Temple's inequality for the transverse-field Ising model on a graph of five sites and five bonds

The bonds ⟨ij⟩ are 1–2, 2–3, 2–4, 2–5, 4–5. With Pauli matrices, H = Σ J ZᵢZⱼ − Σ h Xᵢ. Enclose the lowest eigenvalue E₀ for
  (a) J = −1 on 1–2, 2–3 and 2 elsewhere; h = 1 on site 2 and 2 elsewhere
  (b) J = 1; h = 2

Bounds on energies and overlaps are rounded outwards (lower ones down, upper ones up). Percentages come from the rounded numbers as printed.

(a) No off-diagonal element is positive, so by Perron–Frobenius some ground state is nonnegative and has every symmetry. Up to the site permutations (1 3) and (4 5), and flipping all spins, the amplitudes (with their weights) are ψ₁ on ↑↑↑↑↑ (2), ψ₂ on ↓↑↑↑↑ (4), ψ₃ on ↑↓↑↑↑ (2), ψ₄ on ↑↑↑↓↑ (4), ψ₅ on ↓↓↑↑↑ (4), ψ₆ on ↓↑↓↑↑ (2), ψ₇ on ↓↑↑↓↑ (8), ψ₈ on ↑↓↑↓↑ (4), ψ₉ on ↑↑↑↓↓ (2). The weight w counts the configurations that share an amplitude. H is symmetric for the squared norm Σ wψ², and ⟨H⟩ = Σ wψ(Hψ)/Σ wψ². On the amplitudes, H acts as
  (Hψ)₁ = 4ψ₁ − 4ψ₂ − ψ₃ − 4ψ₄
  (Hψ)₂ = −2ψ₁ + 6ψ₂ − ψ₅ − 2ψ₆ − 4ψ₇
  (Hψ)₃ = −ψ₁ − 4ψ₅ − 4ψ₈
  (Hψ)₄ = −2ψ₁ − 4ψ₄ − 4ψ₇ − ψ₈ − 2ψ₉
  (Hψ)₅ = −ψ₂ − 2ψ₃ − 2ψ₅ − 4ψ₇ − 2ψ₉
  (Hψ)₆ = −4ψ₂ + 8ψ₆ − 4ψ₈ − ψ₉
  (Hψ)₇ = −2ψ₂ − 2ψ₄ − 2ψ₅ − 3ψ₇ − 2ψ₈
  (Hψ)₈ = −2ψ₃ − ψ₄ − 2ψ₆ − 4ψ₇
  (Hψ)₉ = −4ψ₄ − 4ψ₅ − ψ₆ − 4ψ₉

Delete row and column 7. What is left maps (2, 1, 2, 3, 3, 1, 1, 5) to (−10, −3, −18, −27, −21, −5, −9, −45), so none of its levels is below the smallest entry-by-entry ratio of the second vector to the first (Barta). By interlacing, the second level of these equations is at least β = −9. Then ⟨(H − E₀)(H − β)⟩ ≥ 0 gives E₀ ≥ ⟨H⟩ − σ²/(β − ⟨H⟩), for a state of variance σ² with ⟨H⟩ < β (Temple), while E₀ ≤ ⟨H⟩.

ψ = (1, 1, 2, 3, 3, 1, 2, 2, 4) has Hψ = (−14, −9, −21, −32, −27, −8, −24, −17, −41), and
  ⟨ψ|ψ⟩ = 2 + 4 + 8 + 36 + 36 + 2 + 32 + 16 + 32 = 168
  ⟨ψ|Hψ⟩ = −28 − 36 − 84 − 384 − 324 − 16 − 384 − 136 − 328 = −1720
  ⟨Hψ|Hψ⟩ = 392 + 324 + 882 + 4096 + 2916 + 128 + 4608 + 1156 + 3362 = 17864
So ⟨H⟩ = −1720/168 = −215/21 ≤ −10.2380 and σ² = 17864/168 − (1720/168)² ≈ 1.5147. In terms of the three sums, Temple's bound is (β⟨ψ|Hψ⟩ − ⟨Hψ|Hψ⟩)/(β⟨ψ|ψ⟩ − ⟨ψ|Hψ⟩), so E₀ ≥ [−9·(−1720) − 17864]/[−9·168 + 1720] = −149/13 ≥ −11.4616.

ψ = (5, 4, 7, 13, 10, 3, 9, 7, 15) has Hψ = (−55, −38, −73, −135, −104, −35, −95, −69, −155), and
  ⟨ψ|ψ⟩ = 50 + 64 + 98 + 676 + 400 + 18 + 648 + 196 + 450 = 2600
  ⟨ψ|Hψ⟩ = −550 − 608 − 1022 − 7020 − 4160 − 210 − 6840 − 1932 − 4650 = −26992
  ⟨Hψ|Hψ⟩ = 6050 + 5776 + 10658 + 72900 + 43264 + 2450 + 72200 + 19044 + 48050 = 280392
So ⟨H⟩ = −26992/2600 = −3374/325 ≤ −10.3815 and σ² = 280392/2600 − (26992/2600)² ≈ 0.0667. Then E₀ ≥ [−9·(−26992) − 280392]/[−9·2600 + 26992] = −4683/449 ≥ −10.4299. This state's squared overlap with the ground state is at least (β − ⟨H⟩)/(β − E₀) (Eckart), and so by the lower bound at least 0.966.

Hence −10.4299 ≤ E₀ ≤ −10.3815, a gap of 0.76% of the trial energy's depth below the best unsymmetrized configuration (at −4). Numerically (uncertified) E₀ ≈ −10.3854, so the lower bound has 92% of the slack.

(b) Now
  (Hψ)₁ = 5ψ₁ − 4ψ₂ − 2ψ₃ − 4ψ₄
  (Hψ)₂ = −2ψ₁ + 3ψ₂ − 2ψ₅ − 2ψ₆ − 4ψ₇
  (Hψ)₃ = −2ψ₁ − 3ψ₃ − 4ψ₅ − 4ψ₈
  (Hψ)₄ = −2ψ₁ + ψ₄ − 4ψ₇ − 2ψ₈ − 2ψ₉
  (Hψ)₅ = −2ψ₂ − 2ψ₃ − ψ₅ − 4ψ₇ − 2ψ₉
  (Hψ)₆ = −4ψ₂ + ψ₆ − 4ψ₈ − 2ψ₉
  (Hψ)₇ = −2ψ₂ − 2ψ₄ − 2ψ₅ − 3ψ₇ − 2ψ₈
  (Hψ)₈ = −2ψ₃ − 2ψ₄ − 2ψ₆ − 4ψ₇ − 3ψ₈
  (Hψ)₉ = −4ψ₄ − 4ψ₅ − 2ψ₆ + ψ₉

Delete row and column 8. What is left maps (3, 3, 5, 3, 5, 2, 4, 4) to (−19, −27, −41, −27, −45, −18, −34, −32), so β = −9.

ψ = (2, 2, 4, 2, 3, 2, 3, 4, 2) has Hψ = (−14, −20, −44, −26, −31, −26, −31, −40, −22), and
  ⟨ψ|ψ⟩ = 8 + 16 + 32 + 16 + 36 + 8 + 72 + 64 + 8 = 260
  ⟨ψ|Hψ⟩ = −56 − 160 − 352 − 208 − 372 − 104 − 744 − 640 − 88 = −2724
  ⟨Hψ|Hψ⟩ = 392 + 1600 + 3872 + 2704 + 3844 + 1352 + 7688 + 6400 + 968 = 28820
So ⟨H⟩ = −2724/260 = −681/65 ≤ −10.4769 and σ² = 28820/260 − (2724/260)² ≈ 1.0802. Then E₀ ≥ [−9·(−2724) − 28820]/[−9·260 + 2724] = −269/24 ≥ −11.2084.

ψ = (6, 7, 16, 9, 11, 9, 11, 15, 9) has Hψ = (−66, −75, −164, −95, −119, −97, −117, −157, −89), and
  ⟨ψ|ψ⟩ = 72 + 196 + 512 + 324 + 484 + 162 + 968 + 900 + 162 = 3780
  ⟨ψ|Hψ⟩ = −792 − 2100 − 5248 − 3420 − 5236 − 1746 − 10296 − 9420 − 1602 = −39860
  ⟨Hψ|Hψ⟩ = 8712 + 22500 + 53792 + 36100 + 56644 + 18818 + 109512 + 98596 + 15842 = 420516
So ⟨H⟩ = −39860/3780 = −1993/189 ≤ −10.5449 and σ² = 420516/3780 − (39860/3780)² ≈ 0.0512. Then E₀ ≥ [−9·(−39860) − 420516]/[−9·3780 + 39860] = −3861/365 ≥ −10.5781. This state's squared overlap with the ground state is at least 0.978.

Hence −10.5781 ≤ E₀ ≤ −10.5449, a gap of 0.44% of the trial energy's depth below the best unsymmetrized configuration (at −3). Numerically E₀ ≈ −10.5497, so the lower bound has 86% of the slack.